The order of the levels of a sum of two powers

In the continuum in three dimensions, H = −∇² + V(r) (ħ = 1, mass ½), with V(r) = r² − 15/r^(3/2). A level's label starts with its number of radial nodes plus one. In what order do the lowest levels come, and how short a proof does each step have?

Bounds are rounded outwards (lower ones down, upper ones up), and each staircase's heights away from the curve that it bounds, sometimes with an extra margin. Gaps between levels come from the printed numbers.

At a fixed energy ε, w = √r times the radial function obeys w″ = Qw in the variable ln r, with Q = (ℓ + ½)² + r²(V − ε). By Sturm's theorem its zeros count the sector's levels below ε, and raising Q can only remove zeros. So a staircase above Q can prove that one level is below ε, and a staircase below Q that the next is above. The table lists consecutive levels from a validated integration, with the running number of states, not counting spin. It then gives the uncertified kinetic energy, the gap to the next level, between the middles of their intervals and relative to the lower one's kinetic energy, a separating ε, and the fewest steps found for the two staircases, with at most 60 each and round radii.

level | E between | states | ⟨T⟩ | gap | ε | steps
1s | −15119 and −15118 | 1 | 45400 | 32% | −2748 | 5 + 4
2s | −565 and −564 | 2 | 1690 | 25% | −199 | 8 + 5
1p | −134.4 and −134.3 | 5 | 403 | 16% | −103 | 13 + 20
3s | −70.9 and −70.8 | 6 | 213 | 23% | −36 | 13 + 7
2p | −21.70 and −21.69 | 9 | 67.3 | 10% | −18 | 26 + 45
4s | −14.70 and −14.69 | 10 | 48.5 | 11% | −11 | 35 + 11
1d | −9.45 and −9.44 | 15 | 31.9 | 17% | −7 | 10 + 13
3p | −3.95 and −3.94 | 18 | 23.1 | 8.8% | – | none found
5s | −1.91 and −1.90 | 19 | 21.7 | – | – | –

Three of these pairs of staircases are written out below. On a step of height ±k², let a be k times its length in ln r. Then y = w′/w becomes k(y + k tanh a)/(k + y tanh a) for +k², and k(y − k tan a)/(k + y tan a) for −k². A finite first step starts w at y = k, and the last step adds a zero if it's entered with y < −k. A wall is an infinitely high step, which starts w at zero or ends the count. Each row gives the radius where a step ends, its height (proved in interval arithmetic), a, the new y and the zeros so far. The proof itself uses unrounded a and y.

For 1p < −103, Q = 2.25 − 15√r + 103r² + r⁴, and a staircase above Q must give at least one zero:
r | height | a | y | zeros
0.011 | 2.25 | – | 1.500 | 0
0.0215 | 0.69 | 0.5567 | 1.004 | 0
0.033 | 0.1 | 0.1355 | 0.7330 | 0
0.045 | −0.36 | 0.1861 | 0.5041 | 0
0.06 | −0.72 | 0.2441 | 0.2550 | 0
0.076 | −1.05 | 0.2422 | 0.001720 | 0
0.145 | −1.29 | 0.7337 | −1.021 | 0
0.18 | −0.77 | 0.1897 | −1.532 | 0
0.215 | 0.06 | 0.04352 | −2.089 | 0
0.265 | 1.77 | 0.2782 | −3.011 | 0
0.35 | 6.01 | 0.6820 | −5.728 | 0
0.58 | 25.59 | 2.555 | 6.148 | 1
∞ | wall | – | – | 1

For 3s > −103, Q = 0.25 − 15√r + 103r² + r⁴, and a staircase below Q must give at most two zeros:
r | height | a | y | zeros
0.000074 | 0.12 | – | 0.3464 | 0
0.000195 | 0.04 | 0.1938 | 0.2889 | 0
0.00042 | −0.06 | 0.1879 | 0.1979 | 0
0.00074 | −0.16 | 0.2266 | 0.09490 | 0
0.0012 | −0.27 | 0.2512 | −0.03672 | 0
0.00175 | −0.38 | 0.2326 | −0.1854 | 0
0.0027 | −0.53 | 0.3157 | −0.4615 | 0
0.004 | −0.7 | 0.3288 | −0.9202 | 0
0.0064 | −0.95 | 0.4581 | −2.621 | 0
0.0195 | −1.81 | 1.499 | 0.8177 | 1
0.027 | −2.14 | 0.4761 | 0.04927 | 1
0.036 | −2.47 | 0.4521 | −0.7033 | 1
0.05 | −2.85 | 0.5546 | −2.357 | 1
0.165 | −3.48 | 2.227 | 0.02424 | 2
0.2 | −3.04 | 0.3354 | −0.5807 | 2
0.24 | −2.34 | 0.2789 | −1.143 | 2
0.28 | −1.17 | 0.1667 | −1.612 | 2
0.33 | 0.39 | 0.1026 | −2.103 | 2
0.42 | 2.86 | 0.4078 | −2.790 | 2
∞ | 8.72 | – | k ≈ 2.953 | 2

For 3s < −36, Q = 0.25 − 15√r + 36r² + r⁴, and a staircase above Q must give at least three zeros:
r | height | a | y | zeros
0.00035 | 0.25 | – | 0.5000 | 0
0.00099 | −0.03 | 0.1801 | 0.3071 | 0
0.00195 | −0.22 | 0.3180 | 0.1256 | 0
0.0034 | −0.41 | 0.3560 | −0.1048 | 0
0.006 | −0.62 | 0.4472 | −0.5154 | 0
0.029 | −0.91 | 1.503 | 2.094 | 1
0.05 | −2.27 | 0.8207 | 0.1914 | 1
0.14 | −3.01 | 1.786 | 16.36 | 2
0.31 | −4.63 | 1.710 | −0.5966 | 2
0.42 | −3.08 | 0.5330 | −2.041 | 2
0.57 | 0.73 | 0.2609 | −4.670 | 2
0.92 | 17.05 | 1.977 | 7.874 | 3
∞ | wall | – | – | 3

For 2p > −36, Q = 2.25 − 15√r + 36r² + r⁴, and a staircase below Q must give at most one zero:
r | height | a | y | zeros
0.0155 | 0.39 | – | 0.6245 | 0
0.031 | −0.36 | 0.4159 | 0.2463 | 0
0.05 | −1.02 | 0.4828 | −0.2510 | 0
0.08 | −1.77 | 0.6253 | −1.403 | 0
0.42 | −3.05 | 2.896 | −0.8030 | 1
0.61 | −1.09 | 0.3896 | −1.800 | 1
∞ | 4.06 | – | k ≈ 2.015 | 1

For 1d < −7, Q = 6.25 − 15√r + 7r² + r⁴, and a staircase above Q must give at least one zero:
r | height | a | y | zeros
0.105 | 6.25 | – | 2.500 | 0
0.185 | 1.47 | 0.6867 | 1.446 | 0
0.26 | 0.04 | 0.06807 | 0.9787 | 0
0.34 | −0.92 | 0.2573 | 0.5725 | 0
0.44 | −1.67 | 0.3332 | 0.1086 | 0
0.79 | −2.3 | 0.8876 | −1.613 | 0
1 | −0.74 | 0.2028 | −2.912 | 0
1.3 | 3.84 | 0.5141 | −6.683 | 0
2 | 29.04 | 2.321 | 6.453 | 1
∞ | wall | – | – | 1

For 3p > −7, Q = 2.25 − 15√r + 7r² + r⁴, and a staircase below Q must give at most two zeros:
r | height | a | y | zeros
0.013 | 0.54 | – | 0.7348 | 0
0.024 | −0.07 | 0.1622 | 0.4754 | 0
0.036 | −0.59 | 0.3114 | 0.1903 | 0
0.051 | −1.12 | 0.3686 | −0.2043 | 0
0.073 | −1.77 | 0.4771 | −0.9691 | 0
0.105 | −2.54 | 0.5793 | −3.341 | 0
0.25 | −4.81 | 1.903 | 0.5581 | 1
0.34 | −5.68 | 0.7328 | −1.311 | 1
0.98 | −6.73 | 2.746 | −0.1884 | 2
1.2 | −4.96 | 0.4510 | −1.321 | 2
1.45 | −2.03 | 0.2696 | −2.306 | 2
1.8 | 3.32 | 0.3940 | −3.087 | 2
∞ | 15.3 | – | k ≈ 3.912 | 2